An electron and a repulsive charge in a spherical cavity: hypervirial bounds

In effective atomic units, H = −½∇² + 1/r acts in the 3D continuum region r < 12, with ψ = 0 at r = 12. Use moments of the density to locate E, the lowest level with ℓ = 3, and its force on the wall at r = R = 12, meaning −∂E/∂R at fixed potential. Levels are counted within that sector.

Bounds, including intermediate ones, are rounded outwards (lower ones down, upper ones up), and the e at which the search starts is rounded down. Gaps come from the printed numbers.

With r = 12x and e = 288E, u = r × (radial function) obeys −u″ + Qu = eu, where Q = 12/x² + 24/x. Let ∫u² dx = 1 and w = u′(1)². For g(0) = 0, the commutator with g∂ + ∂g gives ⟨Dg⟩ = g(1)w, where Dg = ½g‴ + 2(e − Q)g′ − Q′g. So
  g = x: w = 2e − 24⟨1/x⟩
  g = x²: w = 4e⟨x⟩ − 24⟨1/x⟩ − 72
  g = x³: w = 6e⟨x²⟩ − 45 − 120⟨x⟩
  g = x⁴: w = 8e⟨x³⟩ − 60⟨x⟩ − 168⟨x²⟩
  g = x⁵: w = 10e⟨x⁴⟩ − 66⟨x²⟩ − 216⟨x³⟩
  g = x⁶: w = 12e⟨x⁵⟩ − 60⟨x³⟩ − 264⟨x⁴⟩
  g = x⁷: w = 14e⟨x⁶⟩ − 39⟨x⁴⟩ − 312⟨x⁵⟩
  g = x⁸: w = 16e⟨x⁷⟩ − 360⟨x⁶⟩
If Dg > 0 inside and g(1) ≤ 0, the two sides have opposite signs, so no level has that e. Dg is linear in e, so checking two energies excludes all between. The windows below are placed knowing the levels, from local-energy bounds.

Since 1/r ≥ 1/12, and the lowest level without it is at least 0.1695, E ≥ 0.2528. The search therefore starts at e = 72.

g = 14x − 105x² + 318x³ − 469x⁴ + 332x⁵ − 90x⁶ has g(1) = 0 and
  x·Dg = e(28x − 420x² + 1908x³ − 3752x⁴ + 3320x⁵ − 1080x⁶) + 2184 − 6750x − 10020x² + 56880x³ − 66312x⁴ + 23760x⁵.
At e = 72 that is 2184 − 4734x − 40260x² + 194256x³ − 336456x⁴ + 262800x⁵ − 77760x⁶, which stays above 2.9 on 0 < x < 1, coming closest near x = 0.50.
At e = 75 that is 2184 − 4650x − 41520x² + 199980x³ − 347712x⁴ + 272760x⁵ − 81000x⁶, which stays above 0.42 on 0 < x < 1, coming closest near x = 0.77.
This excludes 72 ≤ e ≤ 75.

g = 5x − 5x² − 119x³ + 512x⁴ − 854x⁵ + 640x⁶ − 179x⁷ has g(1) = 0 and
  x·Dg = e(10x − 20x² − 714x³ + 4096x⁴ − 8540x⁵ + 7680x⁶ − 2506x⁷) + 5715x − 16440x² − 29652x³ + 146064x⁴ − 161979x⁵ + 55848x⁶.
At e = 75 that is 6465x − 17940x² − 83202x³ + 453264x⁴ − 802479x⁵ + 631848x⁶ − 187950x⁷, which stays above 3.9x on 0 < x < 1, coming closest near x = 0.52.
At e = 77 that is 6485x − 17980x² − 84630x³ + 461456x⁴ − 819559x⁵ + 647208x⁶ − 192962x⁷, which stays above 0.74x on 0 < x < 1, coming closest near x = 0.76.
This excludes 75 ≤ e ≤ 77.

g = 21x − 250x² + 1261x³ − 3449x⁴ + 5479x⁵ − 5039x⁶ + 2485x⁷ − 508x⁸ has g(1) = 0 and
  x·Dg = e(42x − 1000x² + 7566x³ − 27592x⁴ + 54790x⁵ − 60468x⁶ + 34790x⁷ − 8128x⁸) + 5496 − 38745x + 55620x² + 217818x³ − 881124x⁴ + 1233381x⁵ − 775320x⁶ + 182880x⁷.
At e = 105 that is 5496 − 34335x − 49380x² + 1012248x³ − 3778284x⁴ + 6986331x⁵ − 7124460x⁶ + 3835830x⁷ − 853440x⁸, which stays above 0.5 on 0 < x < 1, coming closest near x = 0.61.
At e = 110 that is 5496 − 34125x − 54380x² + 1050078x³ − 3916244x⁴ + 7260281x⁵ − 7426800x⁶ + 4009780x⁷ − 894080x⁸, which stays above 1 on 0 < x < 1, coming closest near x = 0.37.
This excludes 105 ≤ e ≤ 110.

Local-energy bounds show that the lowest level is the only one between e = 77 and 105, with the next Δ ≈ 67.8 higher. For each degree of g, linear programs extend chains of excluded windows inwards from those two values until the steps become small, each aimed part of the way to the known level and checked exactly. On what is left, any g with g(1) = 1 puts w between the extremes of Dg.
degree | new windows | e ≥ | e ≤ | gap/Δ | w ≥ | w ≤ | seconds
4 | 0 | 77 | 105 | 0.41 | 119 | 173 | 0.06
6 | 0 | 77 | 105 | 0.41 | 120 | 173 | 0.08
8 | 9 | 77 | 91 | 0.21 | 121 | 145 | 0.2
10 | 14 | 83.7 | 85.6 | 0.028 | 132.8 | 136.2 | 0.4
12 | 12 | 84.25 | 84.37 | 0.0018 | 133.81 | 134.02 | 0.5
14 | 11 | 84.3095 | 84.3177 | 1.2e-4 | 133.909 | 133.925 | 0.7
16 | 12 | 84.31388 | 84.31452 | 9.4e-6 | 133.9171 | 133.9183 | 1
The best of these give 0.2927565 ≤ E ≤ 0.2927588, and the force w/(2R³) = w/3456 lies between 0.03874916 and 0.03874951.

The eigenfunction has e ≈ 84.3, ⟨1/x⟩ ≈ 1.446, ⟨x⟩ ≈ 0.7135 and ⟨x²⟩ ≈ 0.5229 (uncertified), so the first relation reads w ≈ 168.6 − 34.7 ≈ 134.